The Hartree–Fock weight in LiBe, from energy moments

LiBe has a bond of 2.57 Å, with z pointing from Li to Be. Ĥ is the Coulomb Hamiltonian of 3 electrons in all 26 cc-pVDZ orbitals outside a frozen core of 4 electrons, where Hartree–Fock (ROHF) fills 3σ² 4σ¹. Its rounded integrals define a finite-basis problem, not the continuum one. Energies are in mEh, with totals counted from E(ROHF) = −22.003 Eh. The lowest spin-averaged Fock levels are 3σ −287 (61% on Be), 4σ −53 (82% on Be), 5σ 20 (88% on Li), 1π 29 (88% on Li), 6σ 81 and 2π 105. Percentages are uncertified weights of orbitals on atoms and, below, of vectors in excitations i → a of the ROHF determinant (only the largest are listed).

ψ is the lowest of 1628 ²A₁ states (in C₂v), with energy E₀. Bound w = |⟨Φ|ψ⟩|², for the ROHF determinant Φ, from its Lanczos coefficients a_k (diagonal) and b_k, which encode its energy moments, and a sharp floor under the second level. Bounds are rounded outwards. Widths are taken from the printed bounds; other table entries, intermediate steps and diagnostics use unrounded values.

As exceptions, (V/D)², the share of the variance and the share of the slack come from the printed numbers.

The second ²A₁ level (60% 4σ → 5σ), rounded down, is β = −10. A verified Cholesky factorization of Ĥ − β plus a rank-one term proves that only ψ lies below it (this step needs the whole matrix, and is not timed below). So w is Φ's whole weight below −10. These are the heaviest excitations in ψ, each with the norm V and mean energy D of its part of ĤΦ, and the first-order weight (V/D)² (all uncertified):
excitation | coupling V | energy D | (V/D)² | weight in ψ
4σ → 5σ | 0 | – | 0 | 0.025
3σ → 5σ | 22 | 222 | 0.0098 | 0.018
3σ² → 2π² | 47 | 474 | 0.0098 | 0.012
3σ² → 1π 2π | 39 | 475 | 0.0067 | 0.011
3σ → 4σ | 0 | – | 0 | 0.0092

Their V² make up 12% of the variance, b₁² = 186.01². As the mean a₁ = 0 lies above β = −10, two moments allow w = 0. Next, a₂ = 890.86, so the Ritz values are 445.43 ∓ √(445.43² + 186.01²) = −37.28 and 928.14. As E₀ is below the first, averaging (Ĥ − 928.14)² in Φ gives w ≤ (186.01² + 928.14²)/965.42² ≈ 0.962 (Gauss). For the other side, the pivots of the Lanczos matrix minus β start from d₁ = 10, with d₂ = 890.86 + 10 − 186.01²/10 = −2559.1. Closing the chain with a* = β + b₂²/d₂ = −10 + 493.69²/(−2559.1) = −105.2 makes β an eigenvalue, with the levels −325, −10 and 1120.6 (Gauss–Radau) and the lowest eigenvector (1, −1.7470, 3.9254). No spectrum with these moments has less weight below β (Chebyshev–Markov–Stieltjes), so w ≥ 1/(1 + 1.7470² + 3.9254²) ≈ 0.051.

Repeating this for 10 steps (9 ms to find a_k and b_k), the lowest levels also enclose E₀ (Lehmann, Ritz). The last column uses the uncertified w = 0.8415:
k | a_k | b_k | d_k | a* | E₀ ≥ | E₀ ≤ | w ≥ | w ≤ | width/(1 − w)
1 | 0 | 186 | 10 | 3450 | none | 0 | 0 | 1 | 6.3
2 | 891 | 494 | −2559 | −105 | −325.0 | −37.2 | 0.051 | 0.962 | 5.7
3 | 1105 | 522 | 1210 | 215 | −106.2 | −47.5 | 0.284 | 0.929 | 4.1
4 | 1217 | 557 | 1002 | 300 | −67.2 | −50.6 | 0.579 | 0.911 | 2.1
5 | 1194 | 615 | 894 | 413 | −57.9 | −51.7 | 0.742 | 0.902 | 1.0
6 | 1145 | 690 | 732 | 641 | −55.5 | −52.2 | 0.799 | 0.896 | 0.61
7 | 1310 | 745 | 670 | 818 | −54.8 | −52.7 | 0.821 | 0.890 | 0.44
8 | 1341 | 669 | 523 | 845 | −54.5 | −53.1 | 0.829 | 0.880 | 0.32
9 | 1353 | 628 | 507 | 766 | −54.30 | −53.56 | 0.834 | 0.867 | 0.21
10 | 1357 | 631 | 591 | 662 | −54.22 | −53.80 | 0.837 | 0.858 | 0.13

At k = 3, 86% of the slack is in the lower bound, whose spectrum puts 0.67 at −10. The true second level has 0.059, and the heaviest excited levels have 0.059 at −9 (60% 4σ → 5σ), 0.0063 at 57 (54% 3σ → 4σ) and 0.019 at 284 (30% 3σ² → 1π 2π), uncertified. Lowering β to −32 or −45 would leave w ≥ 0.049 or 0. Knowing E₀ = −54.12 would give Gordon's w ≤ 1/(1 + (54.12/186.01)²) ≈ 0.922, and then [0.574, 0.896] at k = 2, [0.767, 0.883] at k = 3 and [0.818, 0.873] at k = 4.

Varying Li–Be, with new orbitals each time:
Li–Be | b₁ | a₂ | b₂ | β | w ≥ (Cantelli) | w at k = 2 | w later | heaviest excitation
2.20 Å | 189 | 929 | 522 | −9 | none | [0.051, 0.964] | [0.8620, 0.8651] at k = 14 | 1.9% 4σ → 5σ
2.57 Å | 186 | 891 | 494 | −10 | none | [0.051, 0.962] | [0.8406, 0.8453] at k = 13 | 2.5% 4σ → 5σ
3.50 Å | 171 | 865 | 518 | 5 | 0.0008 | [0.108, 0.965] | [0.8901, 0.8944] at k = 9 | 1.7% 3σ² → 1π 2π
4.10 Å | 168 | 865 | 514 | 15 | 0.007 | [0.171, 0.967] | [0.8989, 0.9035] at k = 6 | 2.1% 3σ² → 2π²

So w is lower at 2.57 Å than at any other value shown.